Positive operators on three qubits: is AB + BA ≥ 0?

X, Y, Z are Pauli matrices, and a string is a product of them. Show that A and B are nonnegative, and decide whether AB + BA ≥ 0, as it would be for numbers.
  (a) A = 10 + 4Z₂ − 4Z₂X₃ + 2Y₂Y₃; B = 6 − 4X₁X₂ − X₁X₃ − Z₂X₃
  (b) A = 5 + Z₂ + 3Z₂X₃ − Y₂Y₃; B = 9 − 4X₁X₂ + 4X₁X₃ + Z₂X₃
  (c) A = 6 + Z₂ + Z₂X₃ + 4Y₂Y₃; B = 7 + 3X₁X₂ + 3X₁X₃ − Z₂X₃
  (d) A = 5 − Z₂ + 2Z₂X₃ + 2Y₂Y₃; B = 8 − 2X₁X₂ + 3X₁X₃ + 4Z₂X₃

Bounds are rounded outwards (lower ones down, upper ones up).

(a) A sum Σ aP of mutually anticommuting strings squares to Σ a², so it is at least −√(Σ a²). Splitting the terms into such groups,
  4Z₂ + 2Y₂Y₃ ≥ −√(16 + 4) = −2√5
  −4Z₂X₃ ≥ −4
and A ≥ 6 − 2√5 ≥ 1.52. Likewise
  −4X₁X₂ − Z₂X₃ ≥ −√(16 + 1) = −√17
  −X₁X₃ ≥ −1
and B ≥ 5 − √17 ≥ 0.87. If A and B commuted, that would settle it. But AB − BA = −32iX₁Y₂ + 32iX₁Y₂X₃ + 16iX₁Z₂Y₃ + 4iX₁Y₂Z₃.

Anticommuting pairs drop out of the symmetric product: AB + BA = 128 − 8X₁Z₂X₃ − 8X₃ + 48Z₂ + 8X₁Z₂ − 68Z₂X₃ − 4X₂Z₃ + 24Y₂Y₃ − 80X₁X₂ − 20X₁X₃. The question is whether M = AB + BA = 128 + 4H is nonnegative, where H = −2X₁Z₂X₃ − 2X₃ + 12Z₂ + 2X₁Z₂ − 17Z₂X₃ − X₂Z₃ + 6Y₂Y₃ − 20X₁X₂ − 5X₁X₃.

Take these blocks side by side (unnormalized, with Z = 1 on ↑):
  |↑⟩ − |↓⟩ on site 1, with ⟨X₁⟩ = −1
  2|↑↑⟩ − |↑↓⟩ − 4|↓↑⟩ + 4|↓↓⟩ on sites 2 and 3, with ⟨X₂⟩ = −24/37, ⟨Z₂⟩ = −27/37, ⟨X₃⟩ = −36/37, ⟨X₂Z₃⟩ = ⟨Y₂Y₃⟩ = −8/37, ⟨Z₂X₃⟩ = 28/37
A term's mean is the product of its parts' means in the blocks. This gives ⟨H⟩ = −2·(−1)·(28/37) − 2·(−36/37) + 12·(−27/37) + 2·(−1)·(−27/37) − 17·(28/37) + 8/37 + 6·(−8/37) − 20·(−1)·(−24/37) − 5·(−1)·(−36/37) = −1318/37 ≤ −35.6216. Then ⟨M⟩ = 128 + 4·(−1318/37) = −536/37 ≤ −14.4864, so the inequality is false. M's least eigenvalue (uncertified) is about −14.743.

(b) Grouping the terms,
  Z₂ − Y₂Y₃ ≥ −√(1 + 1) = −√2
  3Z₂X₃ ≥ −3
and A ≥ 2 − √2 ≥ 0.58. Likewise
  −4X₁X₂ + Z₂X₃ ≥ −√(16 + 1) = −√17
  4X₁X₃ ≥ −4
and B ≥ 5 − √17 ≥ 0.87. But AB − BA = −8iX₁Y₂ − 24iX₁Y₂X₃ − 8iX₁Z₂Y₃ + 8iX₁Y₂Z₃.

Now AB + BA = 96 + 8X₁Z₂X₃ + 2X₃ + 18Z₂ + 24X₁Z₂ + 64Z₂X₃ − 2X₂Z₃ − 18Y₂Y₃ − 40X₁X₂ + 40X₁X₃. The question is whether M = AB + BA = 96 + 2H is nonnegative, where H = 4X₁Z₂X₃ + X₃ + 9Z₂ + 12X₁Z₂ + 32Z₂X₃ − X₂Z₃ − 9Y₂Y₃ − 20X₁X₂ + 20X₁X₃.

Take these blocks side by side:
  |↑⟩ − |↓⟩ on site 1, with ⟨X₁⟩ = −1
  3|↑↑⟩ + |↑↓⟩ − 6|↓↑⟩ − 6|↓↓⟩ on sites 2 and 3, with ⟨X₂⟩ = −24/41, ⟨Z₂⟩ = −31/41, ⟨X₃⟩ = 39/41, ⟨X₂Z₃⟩ = −12/41, ⟨Y₂Y₃⟩ = 12/41, ⟨Z₂X₃⟩ = −33/41
This gives ⟨H⟩ = 4·(−1)·(−33/41) + 39/41 + 9·(−31/41) + 12·(−1)·(−31/41) + 32·(−33/41) + 12/41 − 9·(12/41) − 20·(−1)·(−24/41) + 20·(−1)·(39/41) = −2148/41 ≤ −52.3902. Then ⟨M⟩ = 96 + 2·(−2148/41) = −360/41 ≤ −8.7804, so the inequality is false. M's least eigenvalue is about −8.863.

(c) Grouping the terms,
  Z₂ + 4Y₂Y₃ ≥ −√(1 + 16) = −√17
  Z₂X₃ ≥ −1
and A ≥ 5 − √17 ≥ 0.87. Likewise
  3X₁X₂ − Z₂X₃ ≥ −√(9 + 1) = −√10
  3X₁X₃ ≥ −3
and B ≥ 4 − √10 ≥ 0.83. But AB − BA = 6iX₁Y₂ + 6iX₁Y₂X₃ − 24iX₁Z₂Y₃ − 24iX₁Y₂Z₃.

Now AB + BA = 82 + 6X₁Z₂X₃ − 2X₃ + 14Z₂ + 6X₁Z₂ + 2Z₂X₃ − 8X₂Z₃ + 56Y₂Y₃ + 36X₁X₂ + 36X₁X₃. The question is whether M = AB + BA = 82 + 2H is nonnegative, where H = 3X₁Z₂X₃ − X₃ + 7Z₂ + 3X₁Z₂ + Z₂X₃ − 4X₂Z₃ + 28Y₂Y₃ + 18X₁X₂ + 18X₁X₃.

Take these blocks side by side:
  |↑⟩ − |↓⟩ on site 1, with ⟨X₁⟩ = −1
  3|↑↑⟩ + |↑↓⟩ + 2|↓↑⟩ + 3|↓↓⟩ on sites 2 and 3, with ⟨X₂⟩ = ⟨X₃⟩ = 18/23, ⟨Z₂⟩ = −3/23, ⟨X₂Z₃⟩ = 6/23, ⟨Y₂Y₃⟩ = −14/23, ⟨Z₂X₃⟩ = −6/23
This gives ⟨H⟩ = 3·(−1)·(−6/23) − 18/23 + 7·(−3/23) + 3·(−1)·(−3/23) − 6/23 − 4·(6/23) + 28·(−14/23) + 18·(−1)·(18/23) + 18·(−1)·(18/23) = −1082/23 ≤ −47.0434. Then ⟨M⟩ = 82 + 2·(−1082/23) = −278/23 ≤ −12.0869, so the inequality is false. M's least eigenvalue is about −12.173.

(d) Grouping the terms,
  −Z₂ + 2Y₂Y₃ ≥ −√(1 + 4) = −√5
  2Z₂X₃ ≥ −2
and A ≥ 3 − √5 ≥ 0.76. Likewise
  −2X₁X₂ + 4Z₂X₃ ≥ −√(4 + 16) = −2√5
  3X₁X₃ ≥ −3
and B ≥ 5 − 2√5 ≥ 0.52. But AB − BA = 4iX₁Y₂ − 8iX₁Y₂X₃ + 8iX₁Z₂Y₃ − 12iX₁Y₂Z₃.

Now AB + BA = 96 − 6X₁Z₂X₃ − 8X₃ − 16Z₂ + 12X₁Z₂ + 72Z₂X₃ + 16X₂Z₃ + 32Y₂Y₃ − 20X₁X₂ + 30X₁X₃. The question is whether M = AB + BA = 96 + 2H is nonnegative, where H = −3X₁Z₂X₃ − 4X₃ − 8Z₂ + 6X₁Z₂ + 36Z₂X₃ + 8X₂Z₃ + 16Y₂Y₃ − 10X₁X₂ + 15X₁X₃.

Take these blocks side by side:
  |↑⟩ − |↓⟩ on site 1, with ⟨X₁⟩ = −1
  |↑↑⟩ − 2|↑↓⟩ + 3|↓↑⟩ + 3|↓↓⟩ on sites 2 and 3, with ⟨X₂⟩ = −6/23, ⟨Z₂⟩ = −13/23, ⟨X₃⟩ = 14/23, ⟨X₂Z₃⟩ = 18/23, ⟨Y₂Y₃⟩ = −18/23, ⟨Z₂X₃⟩ = −22/23
This gives ⟨H⟩ = −3·(−1)·(−22/23) − 4·(14/23) − 8·(−13/23) + 6·(−1)·(−13/23) + 36·(−22/23) + 8·(18/23) + 16·(−18/23) − 10·(−1)·(−6/23) + 15·(−1)·(14/23) = −1146/23 ≤ −49.8260. Then ⟨M⟩ = 96 + 2·(−1146/23) = −84/23 ≤ −3.6521, so the inequality is false. M's least eigenvalue is about −3.675.